Temple and Schur bounds for Fe₃ as a sulfide-bridged triangle

All 3 sites are Fe²⁺ (s = 2). H = Σ J Sᵢ·Sⱼ over 3 bonds (model values, cm⁻¹):
J = 60 on 2–3
J = 50 on 1–2
J = 40 on 1–3
Bound E(S), the lowest energy of total spin S, and find the ground state's spin.

Bounds are rounded outwards (lower ones down, upper ones up), and the terms of Schur's sum are rounded up. Errors and differences come from the printed numbers.

With S(…) summing spins, H is H₀ = 40 S₁·S₃ + 50 S(1,3)·S₂ plus V = 10 S₂·S₃. If S(1,3) has spin a, H₀ has Kambe's levels ε = −5 a(a+1) + 25 S(S+1) − 390. Also 10 S₂·S₃ ≥ −10×2×(2 + 1) = −60.

By Weyl, a sector's nth level is at least its nth ε − 60; ρ is this bound for n = 2. Its first Kambe state has ⟨H⟩ = η ≥ E, where each bond of V adds J × projection factors × the dot product of the groups it joins. V's squared elements w to other states follow from 6j symbols, and only nonzero ones are listed. Temple gives E ≥ η − Σw/(ρ − η) if η < ρ. The Schur complement gives E ≥ L if L < ρ and Σ w/(ε − 60 − L) ≤ η − L.

S = 1, 3 multiplets: a = 3 at ε = −400, 2 at −370, 1 at −350.
  η = −400 + 10×(1/2)×(−8) = −440, and ρ = −430.
  To a = 2 at −370: w = 10²×8/5 = 160
  Temple: E ≥ −440 − 160/10 ≥ −456.00.
  Schur: L = −448.61 works, as 160/18.61 ≤ 8.598 ≤ 8.61.

S = 0, 1 multiplet: a = 2 at ε = −420.
  η = −420 + 10×(1/2)×(−6) = −450, which is E.

Diagonalization certifies −443.589 ≤ E(1) ≤ −443.588. Errors from that upper end, relative to η − E ≈ −440 + 443.588 = 3.588, with Schur and Ritz keeping the lowest Kambe states exactly:
  Weyl: ≥ −460 (457%)
  Temple: ≥ −456.00 (346%)
  1 state: ≥ −448.61 (140%), ≤ −440 (100%)
  2 states: ≥ −444.03 (12%), ≤ −443.31 (7.7%)
Second-order perturbation theory, −440 − 160/30 ≈ −445.33, is too low by 49% of η − E.

For other spins Weyl gives E(2) ≥ −400 from a = 4, E(3) ≥ −250 from a = 4, E(4) ≥ −50 from a = 4, and no less for the rest. So S = 0 is lowest, by between −443.589 + 450 = 6.411 and −443.588 + 450 = 6.412 cm⁻¹.